Three lower bounds compared for a sextic potential in three dimensions

A particle in three dimensions has H = −∇² + V with V = 2r⁶ − r⁴/2 + 9r² (ħ²/2m = 1). E₀ is its lowest energy. Bound E₀ by a solvable potential, by a factorization and by Temple's inequality.

Bounds are rounded outwards (lower ones down, upper ones up), and energy variances are rounded up. Gaps, percentages and ratios of misses come from the rounded numbers as printed.

The ground state has no node, so work among radial states. Here ∇²ψ = ψ″ + 2ψ′/r, with weight r².

The harmonic potential V₀ = 169r²/16 has levels eₙ = (13/4)(4n + 3). Since
  V − V₀ + 343/500 = 2r⁶ − r⁴/2 − 25r²/16 + 343/500 = (r² − 3/5)²(2r² + 607/320) + (1/320)(r² − 1)² ≥ 0
min–max gives E₀ ≥ 39/4 − 343/500 = 1133/125.

For real W(r), integrating ‖ψ′ + Wψ‖² by parts gives H = A†A + U, with A = d/dr + W and U = V + div W − W², where div W = W′ + 2W/r (it is enough to treat ψ that vanish near r = 0). As A†A ≥ 0, E₀ ≥ inf U, and a number lies under U if the difference can be written with no negative term. With W = br³ + ar, U = (2 − b²)r⁶ − (2ab + 1/2)r⁴ + (−a² + 5b + 9)r² + 3a, and inf U is largest near a = 3.13 and b = 0.360. For W = 3r³/8 + 25r/8,
  div W = 15r²/8 + 75/8 and W² = 9r⁶/64 + 75r⁴/32 + 625r²/64
  U = 119r⁶/64 − 91r⁴/32 + 71r²/64 + 75/8
  U − 75/8 = 119r⁶/64 − 91r⁴/32 + 71r²/64 = (119/64)r²(r² − 13/17)² + 3r²/136 ≥ 0
so E₀ ≥ 75/8 = 9.375.

Let E₁ be the next level in this sector. The harmonic potential V₀ = 16r² has levels eₙ = 4(4n + 3). Since
  V − V₀ + 35/6 = 2r⁶ − r⁴/2 − 7r² + 35/6 = (r² − 1)²(2r² + 1/2) + 3(r² − 4/3)² ≥ 0
min–max gives E₁ ≥ 28 − 35/6 = 133/6. If E₁ ≥ ρ, then (H − E₀)(H − ρ) ≥ 0, so a state of mean energy η < ρ and variance σ² gives Temple's bounds η − σ²/(ρ − η) ≤ E₀ ≤ η.

For ψ = φ = e^(−7r²/4), (H − 21/2)ψ = (2r⁶ − r⁴/2 − 13r²/4)φ. Averaging over the normalized φ², ⟨rⁿ⁺²⟩/⟨rⁿ⟩ = (n + 3)/7, so ⟨r²⟩ = 3/7, ⟨r⁴⟩ = 15/49, ⟨r⁶⟩ = 15/49, ⟨r⁸⟩ = 135/343, ⟨r¹⁰⟩ = 1485/2401 and ⟨r¹²⟩ = 19305/16807. Then
  (ψ, (H − 21/2)ψ) = ⟨2r⁶ − r⁴/2 − 13r²/4⟩ = 30/49 − 15/98 − 39/28 = −183/196
  ‖(H − 21/2)ψ‖² = ⟨4r¹² − 2r¹⁰ − 51r⁸/4 + 13r⁶/4 + 169r⁴/16⟩ = 77220/16807 − 2970/2401 − 6885/1372 + 195/196 + 2535/784 = 690465/268912
so η = 21/2 − 183/196 = 1875/196 and σ² = 690465/268912 − (183/196)² < 1.7. Thus E₀ ≥ 1875/196 − 1.7/(133/6 − 1875/196) > 9.431.

So 9.431 ≤ E₀ ≤ 9.567, a gap of 1.4% of the zero-point energy. Numerically (uncertified) E₀ ≈ 9.5290. On the same scale the lower bounds 9.064, 9.375 and 9.431 miss it by 4.9%, 1.6% and 1.0%, and the upper by 0.40%. Here Temple's inequality comes 0.154/0.098 ≈ 1.6 times closer than the factorization.